A one-dimensional mixture of two Bose gases and one Fermi gas with contact repulsion

Spinless particles fill an infinite line, with ħ = 1, total density 1 and pair potentials λc δ(x − x′). We bound the ground-state energy per particle, E, at λ = 0.05, 0.2, 1 and 5.

Species | Density | Mass | c with A | c with B | c with C
A (boson) | 0.1 | 1 | 4 | 2 | 1
B (boson) | 0.3 | 1.25 | 2 | 8 | 5
C (fermion) | 0.6 | 5 | 1 | 5 | –

Bounds on E and e(γ) are rounded outwards (lower ones down, upper ones up). Gaps come from the printed numbers.

A Lieb–Liniger gas of density n, inverse mass μ and coupling g has the energy density μn³e(γ)/2, with γ = g/(μn). Here e rises from γ at weak coupling to π²/3, and is enclosed from its integral equation, at the unrounded γ. The lowest state of any symmetry is bosonic, so this is a lower bound for any set of species that share μ and g. Split H into such pieces, where the μ's of those that hold a species add to at most its 1/mass, and the g's of those that hold a pair to at most its λc. The pieces' energies add to a lower bound. Like fermions never meet, so their coupling counts as ∞.

λ | Piece | n | μ | g | γ | e(γ) ≥ | Energy
0.05 | ABC | 1 | 0.013 | 0.05 | 3.85 | 1.552 | 0.01009
0.05 | AB | 0.4 | 0.3 | 0.05 | 0.417 | 0.3136 | 0.00301
0.05 | BC | 0.9 | 0.042 | 0.2 | 5.29 | 1.815 | 0.02779
0.05 | A | 0.1 | 0.687 | 0.1 | 1.46 | 0.8440 | 0.00029
0.05 | B | 0.3 | 0.445 | 0.1 | 0.749 | 0.5097 | 0.00306
0.05 | C | 0.6 | 0.145 | ∞ | ∞ | 3.289 | 0.05151
So E ≥ 0.0957.
0.2 | ABC | 1 | 0.05 | 0.2 | 4.00 | 1.584 | 0.0396
0.2 | AB | 0.4 | 0.26 | 0.2 | 1.92 | 1.023 | 0.0085
0.2 | BC | 0.9 | 0.15 | 0.8 | 5.93 | 1.908 | 0.1043
0.2 | A | 0.1 | 0.69 | 0.4 | 5.80 | 1.890 | 0.0007
0.2 | B | 0.3 | 0.34 | 0.4 | 3.92 | 1.568 | 0.0072
So E ≥ 0.160.
1 | ABC | 1 | 0.072 | 1 | 13.9 | 2.526 | 0.0909
1 | AB | 0.4 | 0.4 | 1 | 6.25 | 1.951 | 0.0250
1 | BC | 0.9 | 0.128 | 4 | 34.7 | 2.942 | 0.1373
1 | A | 0.1 | 0.528 | 2 | 37.9 | 2.969 | 0.0008
1 | B | 0.3 | 0.2 | 2 | 33.3 | 2.929 | 0.0079
So E ≥ 0.261.
5 | ABC | 1 | 0.2 | 5 | 25.0 | 2.823 | 0.2823
5 | AB | 0.4 | 0.6 | 5 | 20.8 | 2.743 | 0.0527
5 | A | 0.1 | 0.2 | 10 | 500 | 3.263 | 0.0003
So E ≥ 0.335. Unused coupling: BB 30, BC 20.

From above, a group of species shares one Lieb–Liniger wavefunction, with μ averaged over its particles and g over its pairs. Groups that overlap are independent, and add the mean field λc n n′ for each two of their species. Separate domains divide the line; n is then the density inside one, and its energy is weighted by its share.

λ | Group | Domain (share) | n | μ | g | γ | e(γ) ≤ | Energy
0.05 | A | 1 (1) | 0.1 | 1 | 0.2 | 2.00 | 1.051 | 0.00053
0.05 | B | 1 (1) | 0.3 | 0.8 | 0.4 | 1.67 | 0.9284 | 0.01003
0.05 | C | 1 (1) | 0.6 | 0.2 | ∞ | ∞ | 3.290 | 0.07106
Mean field adds 0.05100, so E ≤ 0.1327.
0.2 | A | 1 (0.68) | 5/34 | 1 | 0.8 | 5.44 | 1.839 | 0.0020
0.2 | C | 1 (0.68) | 15/17 | 0.2 | ∞ | ∞ | 3.290 | 0.1537
0.2 | B | 2 (0.32) | 15/16 | 0.8 | 1.6 | 2.13 | 1.096 | 0.1156
Mean field adds 0.0176, so E ≤ 0.289.
1 | A | 1 (0.61) | 10/61 | 1 | 4 | 24.4 | 2.814 | 0.0038
1 | C | 1 (0.61) | 60/61 | 0.2 | ∞ | ∞ | 3.290 | 0.1910
1 | B | 2 (0.39) | 10/13 | 0.8 | 8 | 13.0 | 2.486 | 0.1765
Mean field adds 0.0984, so E ≤ 0.470.
5 | AB | 1 (0.51) | 40/51 | 0.85 | 27.5 | 41.3 | 2.994 | 0.3131
5 | C | 2 (0.49) | 60/49 | 0.2 | ∞ | ∞ | 3.290 | 0.2960
So E ≤ 0.610.

Method | λ = 0.05 | λ = 0.2 | λ = 1 | λ = 5
E ≥, pieces of one species (0.02 s per λ) | 0.0816 | 0.093 | 0.104 | 0.107
E ≥, pieces of up to two species (0.05 s) | 0.0951 | 0.156 | 0.251 | 0.291
E ≥, pieces of up to three species (0.07 s) | 0.0957 | 0.160 | 0.261 | 0.335
E ≤, all independent | 0.1327 | 0.298 | 1.125 | 5.208
E ≤, one group | 0.7567 | 0.757 | 0.757 | 0.757
E ≤, all apart | 0.2134 | 0.346 | 0.525 | 0.612
E ≤, best grouping | 0.1327 | 0.289 | 0.470 | 0.610
best gap/upper bound | 28% | 45% | 44% | 45%